³⁷Ar in Elliott's model with pairing: Casimir bounds

³⁷Ar is modelled as ten protons and eleven neutrons in the sd shell, a finite basis of six oscillator orbitals, outside ¹⁶O. In MeV,
H = −0.02 Q·Q − 0.2 P,
where Q = Σ √(16π/5) r²Y₂ is Elliott's quadrupole operator within the shell (oscillator length 1), and P is isovector pairing, which has the eigenvalue 6 on one fully coherent L = S = 0 pair. Bound the ground-state energy E.

After allowing for any numerical error, bounds are rounded outwards (lower ones down, upper ones up). Gaps come from the printed numbers.

E is at least the sum of the terms' separate minima, which group theory bounds. Q·Q = 4C − 3L(L + 1) ≤ 4C, with the SU(3) Casimir C = λ² + μ² + λμ + 3λ + 3μ. The orbital symmetry is a Young diagram of 21 boxes, with at most four columns (for the four spin–isospin states). Its greatest C comes from giving its rows to orbitals (n_z, n_x, n_y) in an extreme order, with λ = Σ(n_z − n_x) and μ = Σ(n_x − n_y). For [4 4 4 4 4 1],
4·(2,0,0) + 4·(1,1,0) + 4·(1,0,1) + 4·(0,2,0) + 4·(0,1,1) + (0,0,2) = (16, 16, 10), so (λ, μ) = (0, 6) and C = 54.
The three diagrams are:
diagram | quanta | (λ, μ) | C | −0.08 C
[4 4 4 4 4 1] | (16, 16, 10) | (0, 6) | 54 | −4.32
[4 4 4 4 3 2] | 4·(2,0,0) + 4·(1,1,0) + 4·(1,0,1) + 4·(0,2,0) + 3·(0,1,1) + 2·(0,0,2) = (16, 15, 11) | (1, 4) | 36 | −2.88
[4 4 4 3 3 3] | 4·(2,0,0) + 4·(1,1,0) + 4·(1,0,1) + 3·(0,2,0) + 3·(0,1,1) + 3·(0,0,2) = (16, 13, 13) | (3, 0) | 18 | −1.44

The SO(5) quasi-spin Casimir gives P = (21 − v)(9 − v)/8 + [t(t + 1) − T(T + 1)]/2, when v nucleons of isospin t are unpaired. For T ≥ 1/2, its greatest values are 20 at (v, t, T) = (1, 1/2, 1/2), 37/2 at (1, 1/2, 3/2), 27/2 at (3, 1/2, 1/2) and 27/2 at (3, 3/2, 3/2). Together, E ≥ −4.32 − 0.2·20 = −8.32 MeV.

The density-matrix conditions DQG (⟨O†O⟩ ≥ 0 for O quadratic in the nucleon operators) and T1, T2 (⟨O†O + OO†⟩ ≥ 0 for cubic O), averaged over isospin with ⟨T²⟩ ≥ 3/4, treat the terms together. The caps Q·Q ≤ 216 and P ≤ 20 can be added to them. Gaps to the best upper bound are shares of the quadrupole energy's cap, 4.32 MeV, and the relaxations' means are uncertified.
method | bound | gap | ⟨Q·Q⟩ | ⟨P⟩ | time
separate minima | ≥ −8.32 | 10% | – | – | –
DQG | ≥ −8.74 | 20% | 212.07 | 22.47 | 90 ms
DQG, caps | ≥ −8.32 | 10% | 216.00 | 20.00 | 90 ms
DQG, T1, T2 | ≥ −8.58 | 16% | 210.97 | 21.76 | 0.9 s
DQG, T1, T2, caps | ≥ −8.32 | 10% | 215.99 | 20.00 | 0.8 s
Hartree–Fock | ≤ −6.64 | – | 182.40 | 15.00 | 0.1 s
diagonalization | ≤ −7.87 | – | 209.47 | 18.41 | 90 ms

The DQG optimum exceeds P's cap by 2.47. Adding one cap alone raises its bound to −8.33 for P, and the other changes nothing to these digits. With T1 and T2, the optimum exceeds P's cap by 1.76. In the best trial state, the terms fall short of their caps by 0.02·(216 − 209.47) ≈ 0.13 MeV (Q·Q) and 0.2·(20 − 18.41) ≈ 0.32 MeV (P). In all, −8.32 ≤ E ≤ −7.87 MeV. Any other diagram raises the separate minima by at least 1.44, and E is at most 0.45 above them, so the ground state has weight at least 1 − 0.45/1.44 ≥ 0.68 in [4 4 4 4 4 1].